Confinement by zero-point motion across flat valleys

(a) A particle in four dimensions has H = −∇² + V with V = x²y²/2 + x²u²/2 + 8y²z² (ħ²/2m = 1). E₀ is its lowest energy. V vanishes along every axis. Show that the spectrum is discrete all the same, and enclose E₀.
(b) As in (a), with V = 18x²y² + x²u²/2 + 8y²z².

Bounds are rounded outwards (lower ones down, upper ones up), and the constant 1.018 is rounded down. Percentage gaps come from the rounded numbers as printed.

(a) Split each term 2kx²y² of V into equal halves. One borrows a share s of y's kinetic energy, with −s∂²/∂y² + kx²y² ≥ √(sk)|x|, and the other borrows likewise from x. What is left separates, and −μ∂²/∂x² + g|x| ≥ 1.018(μg²)^(1/3) by the first zero of Ai′. That operator has a discrete spectrum, so H has too.

Let x lend 1/4, y lend 1/4, z lend 9/16 and u lend 9/16 to each term that contains it. Then
  x: μ = 1 − 2(1/4) = 1/2, g = √((1/4)·(1/4)) + √((9/16)·(1/4)) = 1/4 + 3/8 = 5/8, μg² = 25/128
  y: μ = 1 − 2(1/4) = 1/2, g = √((1/4)·(1/4)) + √((9/16)·4) = 1/4 + 3/2 = 7/4, μg² = 49/32
  z: μ = 1 − (9/16) = 7/16, g = √((1/4)·4) = 1, μg² = 7/16
  u: μ = 1 − (9/16) = 7/16, g = √((1/4)·(1/4)) = 1/4, μg² = 7/256
so E₀ ≥ 1.018[(25/128)^(1/3) + (49/32)^(1/3) + (7/16)^(1/3) + (7/256)^(1/3)] > 2.84.

Upper bound. Let ψ² be Gaussian with variances (α, β, δ, ε) and mean 0, so that its kinetic energy is 1/(4α) + 1/(4β) + 1/(4δ) + 1/(4ε). Here ⟨V⟩ = αβ/2 + αε/2 + 8βδ. With α = 2/3, β = 1/3, δ = 1/3 and ε = 1, E₀ ≤ (3/8 + 3/4 + 3/4 + 1/4) + (1/9 + 1/3 + 8/9) = 83/24 < 3.46.

So 2.84 ≤ E₀ ≤ 3.46, a gap of 18% of the upper bound.

(b) Let x lend 1/4, y lend 1/4, z lend 9/16 and u lend 1/4 to each term that contains it. Then
  x: μ = 1 − 2(1/4) = 1/2, g = √((1/4)·9) + √((1/4)·(1/4)) = 3/2 + 1/4 = 7/4, μg² = 49/32
  y: μ = 1 − 2(1/4) = 1/2, g = √((1/4)·9) + √((9/16)·4) = 3/2 + 3/2 = 3, μg² = 9/2
  z: μ = 1 − (9/16) = 7/16, g = √((1/4)·4) = 1, μg² = 7/16
  u: μ = 1 − (1/4) = 3/4, g = √((1/4)·(1/4)) = 1/4, μg² = 3/64
so E₀ ≥ 1.018[(49/32)^(1/3) + (9/2)^(1/3) + (7/16)^(1/3) + (3/64)^(1/3)] > 3.99.

Upper bound. Here ⟨V⟩ = 18αβ + αε/2 + 8βδ. With α = 1/3, β = 1/6, δ = 1/3 and ε = 4/3, E₀ ≤ (3/4 + 3/2 + 3/4 + 3/16) + (1 + 2/9 + 4/9) = 233/48 < 4.86.

So 3.99 ≤ E₀ ≤ 4.86, a gap of 18% of the upper bound.